Delsarte–Yudin bounds for 18 particles on the sphere S³ with the flat-topped repulsion exp(−(r/1.2)⁴)

N = 18 classical particles lie on the unit sphere in ℝ⁴, and r is the chord between two. The energy E sums exp(−(r/1.2)⁴) over all 153 pairs, and E₀ is its minimum. Particles may coincide.

Bounds are rounded outwards (lower ones down, upper ones up). Gaps and the slack on the trial come from the printed bounds, and shares of the slack are rounded so that they add up.

Write exp(−(r/1.2)⁴) as f(t), with t = x·y = 1 − r²/2. The zonal polynomials of S³ are P₁ = t, P₂ = (4t² − 1)/3, P₃ = 2t³ − t, P₄ = (16t⁴ − 12t² + 1)/5, P₅ = (16t⁵ − 16t³ + 3t)/3, … By the addition theorem, each structure factor S_k = 1 + (1/9) Σ_pairs P_k(t) is a sum of squares. For h = Σ c_k P_k,
E = 162 c₀ − 9 h(1) + Σ_pairs (f − h) + 9 Σ_(k≥1) c_k S_k,
so E₀ ≥ 162 c₀ − 9 h(1) if h ≤ f and c₁, c₂, … ≥ 0. Numerically f = 0.287 + 0.580 P₁ + 0.339 P₂ − 0.0417 P₃ − 0.136 P₄ − 0.0493 P₅ + 0.00953 P₆ + … The negative P₃ term rules out h = f.

Linear programs find h, and interval arithmetic proves h ≤ f. The dual optimum (uncertified) gives a particle w partners at each contact point t, and its first negative S_k shows the least degree worth trying next.
degree | t (w) with w ≥ 0.01 | f(t) | lower bound | next S_k ≤ −0.002 (k ≤ 20) | seconds
1 | −0.059 (17) | 0.115 | 17.5 | S₂ = −4.6 | 0.04
2 | −1 (1.7), −0.075 (13.6), 1 (1.7) | 0.0004, 0.108, 1 | 28.644 | – | 0.02

The best of 300 descents puts the particles on 8 sites, to within r = 0.02: 2 sites holding 3 and 6 sites holding 2. Pairs of sites lie at t = −0.996 (×2), −0.993 (×2), −0.088 (×1), −0.040 (×8), −0.006 (×2), 0.004 (×4), 0.044 (×8), 0.100 (×1). Its S_k start 0.020, 0.079, 0.27, 7.1, 0.15, 2.5. Its verified energy gives 28.644 ≤ E₀ ≤ 29.271. Random positions average 43.85, so the correlation energy (the amount that the upper bound saves) is 14.58. Relative to the correlation energy, the gap is 81% at degree 1 and 4.3% at 2.

A short certificate is exactly
h = 0.23229 + 0.4998 P₁ + 0.2679 P₂,
with h ≤ f proved on 11 subintervals. It has h(1) = 0.99999 against f(1) = 1, so E₀ ≥ 28.631. Its slack on the trial is 0.640. From unrounded values, the S_k supply 44.0% of that, including S₁ (14.3%) and S₂ (29.7%). The table shares out the rest, assigning the trial's pairs to the nearest local minimum of f − h.
t | P₁, P₂ | f | h | pairs | share of slack
−1 | −1, 1 | 0.00045 | 0.00039 | 20 | 3.9%
−0.075 | −0.075, −0.326 | 0.10761 | 0.10751 | 121 | 52.1%
1 | 1, 1 | 1.00000 | 0.99999 | 12 | under 0.1%

The same h gives E₀ ≥ 0.116145N² − 0.499995N for every N.
N | lower | trial's sites × occupancy | upper
16 | 21.733 | 8×2 | 21.956
17 | 25.065 | 1×3 + 7×2 | 25.549
18 | 28.631 | 2×3 + 6×2 | 29.271
19 | 32.428 | 3×3 + 5×2 | 33.124
20 | 36.458 | 4×3 + 4×2 | 37.111

Must particles come close? If all pairs have r ≥ r₀, h ≤ f is only needed there, and degree 20 gives E ≥ 28.749 for r₀ = 0.1, E ≥ 29.071 for r₀ = 0.2 and E ≥ 29.574 for r₀ = 0.3. The last exceeds the upper bound, so every ground state has a pair with r < 0.3.